Flux 0 or π in the spinless t–V model on a chain with four-rings, hexagons and five sites per cell

Spinless fermions move on an infinite one-dimensional lattice with sites A, B, C, D and E in each cell. Each cell's bonds, with the far end's cell offset in brackets, are of four types:
  α: A–D, B–D
  β: A–E, B–E
  γ: C–E
  δ: D–E(1), E–D(1)
Coordination numbers are 2 for A and B, 1 for C, 4 for D, and 5 for E.

  H = Σ_bonds [−t T_ij + V n_i n_j],

with T_ij = c†_i c_j + h.c. and n_i = c†_i c_i. Here t = 1 and V = −1. In a second model t has the opposite sign on B–D, in every cell. Which has the lower ground-state energy per site e, at n = 1/10, 1/5, 2/5, 3/5 and 4/5 fermions per site?

Bounds are rounded outwards (lower ones down, upper ones up), and a tiny safety margin can shift even round values. Gaps come from the printed numbers.

Only the product of signs around a ring matters. The mean diagonal element of the k-th power of the matrix −t_ij sums closed walks of k steps. For k = 2 to 6 it is 2.8, 0, 18.8, 0 and 156.4 in the first model, and 2.8, 0, 15.6, 0 and 103.6 in the second, so rings of four sites tell them apart.

Lower bounds come from Anderson's argument. In a symmetry-averaged state equivalent terms have equal means, so one cell of H − μ Σ n_i has the same mean as any cluster operator h with the same total coefficient for each type of term. That mean is at least the lowest level of h over all particle numbers. The equivalent sites are A ~ B. In the second model the symmetries may change signs of c, so within a type a hopping on a reversed bond counts with a minus sign. The coefficients are optimized on the sites A0 B0 C0 D0 E0 D1, and then on D0 E0 A1 B1 C1 D1 E1 A2 B2 C2 D2 E2 D3, in 3 s a point. Sites are named by position, so B1 is site B of cell 1. Upper bounds are from matrix-product states of bond dimension up to 56. The gap between the two is given relative to the energy that the upper bound gains over uncorrelated sites, filled at random.

For the first model at n = 2/5, with sites numbered from 1 as listed, the coefficients on six sites, at μ = −1.22, round to
  h = −2(T_14 + T_24)/2 − 2(T_15 + T_25)/2 − T_35 − 2 T_56 − 2(n_1 n_4 + n_2 n_4)/2 − 2(n_1 n_5 + n_2 n_5)/2 − n_3 n_5 − 2 n_5 n_6 + 2.44(n_1 + n_2)/2 + 1.22 n_3 + 0.49 n_4 + 0.73 n_6 + 1.22 n_5.
With 0, 1, 2, … fermions the lowest levels are about 0.00, −1.73, −2.404, −2.33, −2.396, −1.95, −0.90. The proved minimum gives e ≥ [−2.4036 − 1.22 × 2]/5 ≥ −0.9688. A separate certificate, not shown, has less rounded coefficients, and its own minimum over all particle numbers gives −0.9683.

For the second, the coefficients on six sites, at μ = −1.49, round to
  h = −T_14 + T_24 − T_15 − T_25 − T_35 − 2 T_56 − n_1 n_4 − n_2 n_4 − n_1 n_5 − n_2 n_5 − n_3 n_5 − 2 n_5 n_6 + 1.49 n_1 + 1.49 n_2 + 1.49 n_3 + 0.7 n_4 + 0.79 n_6 + 1.49 n_5.
The levels are about 0.00, −1.39, −2.040, −2.039, −1.44, −0.65, 0.45. The proved minimum gives e ≥ [−2.0403 − 1.49 × 2]/5 ≥ −1.0041. A separate certificate with less rounded coefficients gives −1.0040.

The table's other lower bounds, including all those on 13 sites, come from separate certificates that are not shown. Unless stated otherwise, what follows uses the better lower bound in each row.
n | model | lower bound, 6 sites | lower bound, 13 sites | upper bound | uncorrelated sites | gap
1/10 | first | −0.3349 | −0.3114 | −0.2953 | −0.0140 | 5.7%
1/10 | second | −0.2972 | −0.2927 | −0.2806 | −0.0140 | 4.5%
1/5 | first | −0.6241 | −0.5528 | −0.5310 | −0.0560 | 4.6%
1/5 | second | −0.5942 | −0.5438 | −0.5243 | −0.0560 | 4.2%
2/5 | first | −0.9683 | −0.8887 | −0.8702 | −0.2240 | 2.9%
2/5 | second | −1.0040 | −0.9226 | −0.9182 | −0.2240 | 0.63%
3/5 | first | −1.2106 | −1.1519 | −1.1387 | −0.5040 | 2.1%
3/5 | second | −1.2071 | −1.1403 | −1.1240 | −0.5040 | 2.6%
4/5 | first | −1.3782 | −1.3320 | −1.3215 | −0.8960 | 2.5%
4/5 | second | −1.3331 | −1.3121 | −1.3019 | −0.8960 | 2.5%

The second energy minus the first lies, at
  n = 1/10: between −0.2927 + 0.2953 = 0.0026 and −0.2806 + 0.3114 = 0.0308, so the first model is lower.
  n = 1/5: between −0.5438 + 0.5310 = −0.0128 and −0.5243 + 0.5528 = 0.0285, so these bounds do not decide. The trial energies differ by 0.0067.
  n = 2/5: between −0.9226 + 0.8702 = −0.0524 and −0.9182 + 0.8887 = −0.0295, so the second model is lower.
  n = 3/5: between −1.1403 + 1.1387 = −0.0016 and −1.1240 + 1.1519 = 0.0279, so these bounds do not decide. The trial energies differ by 0.0147.
  n = 4/5: between −1.3121 + 1.3215 = 0.0094 and −1.3019 + 1.3320 = 0.0301, so the first model is lower.
The 6-site bounds decide none of these. By continuity the two energies cross between n = 1/10 and 2/5, and between n = 2/5 and 4/5.